Enclosing the natural occupation numbers of trans-diphosphene

trans-Diphosphene, HPPH, is a chain H–P–P–H with dihedral angle τ (0° is cis), with its middle bond along z, lying in the yz plane when planar. It has P–H = 1.44 Å, P–P = 2.04 Å, ∠HPP = 94° and τ = 180°. Ĥ is the Coulomb Hamiltonian of 10 electrons (22 more are frozen) in 9 orbitals: 5bu² 6bu² 6ag² 7ag² 2au² of Hartree–Fock (RHF) in cc-pVDZ, and the 4 virtual combinations closest to the STO-3G space. Its rounded integrals define a finite-basis problem, not the continuum one. Energies are in mEh, with totals counted from E(RHF) = −682.612 Eh. The Fock levels are 5bu −715 (68% on P), 6bu −489 (82% on P), 6ag −477 (59% on P), 7ag −366 (92% on P), 2au −352 (100% on P), 2bg 105 (100% on P), 7bu 342 (81% on P), 8ag 433 (61% on P) and 8bu 442 (69% on P). Percentages are uncertified weights of orbitals on sets of like atoms and, below, of vectors in excitations i → a of the RHF determinant (only the largest are listed).

ψ is the lowest of 1402 ¹Ag states (in C₂h), and n₁ ≥ … ≥ n₉ are the eigenvalues of its spin-summed one-electron density matrix. Given sharp floors L under its energy and β under the next level, bound them from the energies E and occupations of trial states φ: the normalized Møller–Plesset wavefunctions through a given order. Bounds are rounded outwards. Widths are taken from the printed bounds; other table entries, intermediate steps and diagnostics use unrounded values.

As an exception, sums of occupations come from their rounded bounds. The margin (±) from Weyl's inequality is rounded up.

The second ¹Ag level (85% 7ag² → 2bg²), rounded down, is β = 338. A verified Cholesky factorization of Ĥ − β plus a rank-one term proves that only ψ lies below it (this step needs the whole matrix, and is not timed below). A converged Temple bound gives L ≈ −73.8564. By Eckart, the angle between φ and ψ has sin²θ ≤ (E − L)/(β − L). Half of any orbital's occupation is a probability, sin²α, and no measurement separates two states by more than their angle, so α moves by at most θ. By min–max this holds for each n_k.

Order 2 lies 1.6365 above L, so θ ≤ arcsin √(1.6365/411.856) ≈ 0.06308. Its n₆ = 0.0627 has α = 0.1780, so ψ's lies between 2 sin²(0.1780 − θ) and 2 sin²(0.1780 + θ), in [0.026, 0.114]. Its n₅ = 1.9428 has α = 1.4009, so ψ's lies between 2 sin²(1.4009 − θ) and 2 sin²(1.4009 + θ), in [1.893, 1.978]. Weyl's inequality with the trace distance gives only n₆ = 0.0627 ± 0.127, which does not even prove it positive. The last column divides by the uncertified true n₆ = 0.0799.
φ | dimension | ms to find φ | E − L | θ ≤ | true θ (uncertified) | n₅ of φ | of ψ | n₆ of φ | of ψ | width/n₆
RHF | 1 | <0.1 | 73.9 | 0.438 | 0.28 | 2 | [1.641, 2] | 0 | [0, 0.359] | 4.5
order 1 | 72 | 2 | 8.97 | 0.149 | 0.10 | 1.9640 | [1.844, 2] | 0.0396 | [0, 0.163] | 2.0
order 2 | 734 | 3 | 1.64 | 0.0631 | 0.044 | 1.9428 | [1.893, 1.978] | 0.0627 | [0.026, 0.114] | 1.1
order 3 | 1351 | 5 | 0.344 | 0.0290 | 0.020 | 1.9338 | [1.911, 1.953] | 0.0724 | [0.052, 0.096] | 0.55
order 4 | 1402 | 6 | 0.0769 | 0.0137 | 0.0096 | 1.9299 | [1.919, 1.940] | 0.0766 | [0.066, 0.088] | 0.28
order 6 | 1402 | 7 | 0.00421 | 0.00320 | 0.0022 | 1.9273 | [1.9249, 1.9297] | 0.0792 | [0.0766, 0.0817] | 0.064
order 8 | 1402 | 9 | 0.000241 | 0.000766 | 0.00053 | 1.9268 | [1.9261, 1.9274] | 0.0797 | [0.0791, 0.0804] | 0.016

With order 8's θ ≤ 0.000766:
occupation | φ's natural orbital | in φ | α | in ψ
n₁ | 69% 5bu | 1.99105 | 1.50386 | [1.99084, 1.99126]
n₂ | 69% 6bu | 1.97916 | 1.46854 | [1.97884, 1.97947]
n₃ | 97% 7ag | 1.97794 | 1.46558 | [1.97761, 1.97826]
n₄ | 97% 6ag | 1.97220 | 1.45261 | [1.97183, 1.97256]
n₅ | 100% 2au | 1.92676 | 1.37825 | [1.9261, 1.9274]
n₆ | 100% 2bg | 0.07972 | 0.20100 | [0.0791, 0.0804]
n₇ | 99% 7bu | 0.03137 | 0.12557 | [0.03098, 0.03176]
n₈ | 100% 8ag | 0.02226 | 0.10570 | [0.02194, 0.02259]
n₉ | 99% 8bu | 0.01954 | 0.09900 | [0.01923, 0.01985]

The weak occupations, from n₆ on, add up to [0.1512, 0.1546], while 10 less the others gives [0.1510, 0.1548]. Between 0.02 and 1.98, a common rule for choosing active orbitals, lie n₂ to n₈, and provably no others. Lowering L by 0.1 would widen n₆ to [0.067, 0.093], by 1 to [0.045, 0.123] and by 10 to [0.004, 0.243].

Varying P–P, with new orbitals, order 8 gives:
P–P | E − L | β − L | θ ≤ | n₅ of φ | of ψ | n₆ of φ | of ψ
1.80 Å | 8.97×10⁻⁵ | 463 | 0.000441 | 1.9535 (2au) | [1.95319, 1.95373] | 0.0530 (2bg) | [0.05273, 0.05330]
2.04 Å | 0.000241 | 412 | 0.000766 | 1.9268 (2au) | [1.9261, 1.9274] | 0.0797 (2bg) | [0.0791, 0.0804]
2.40 Å | 0.00168 | 311 | 0.00233 | 1.8700 (2au) | [1.8676, 1.8723] | 0.1362 (2bg) | [0.1338, 0.1386]
2.80 Å | 0.0101 | 218 | 0.00683 | 1.7856 (2au) | [1.777, 1.794] | 0.2196 (2bg) | [0.211, 0.229]
3.30 Å | 0.0428 | 151 | 0.0169 | 1.6614 (2au) | [1.635, 1.687] | 0.3421 (2bg) | [0.317, 0.368]

So n₆ rises at each step from 1.80 Å to 3.30 Å.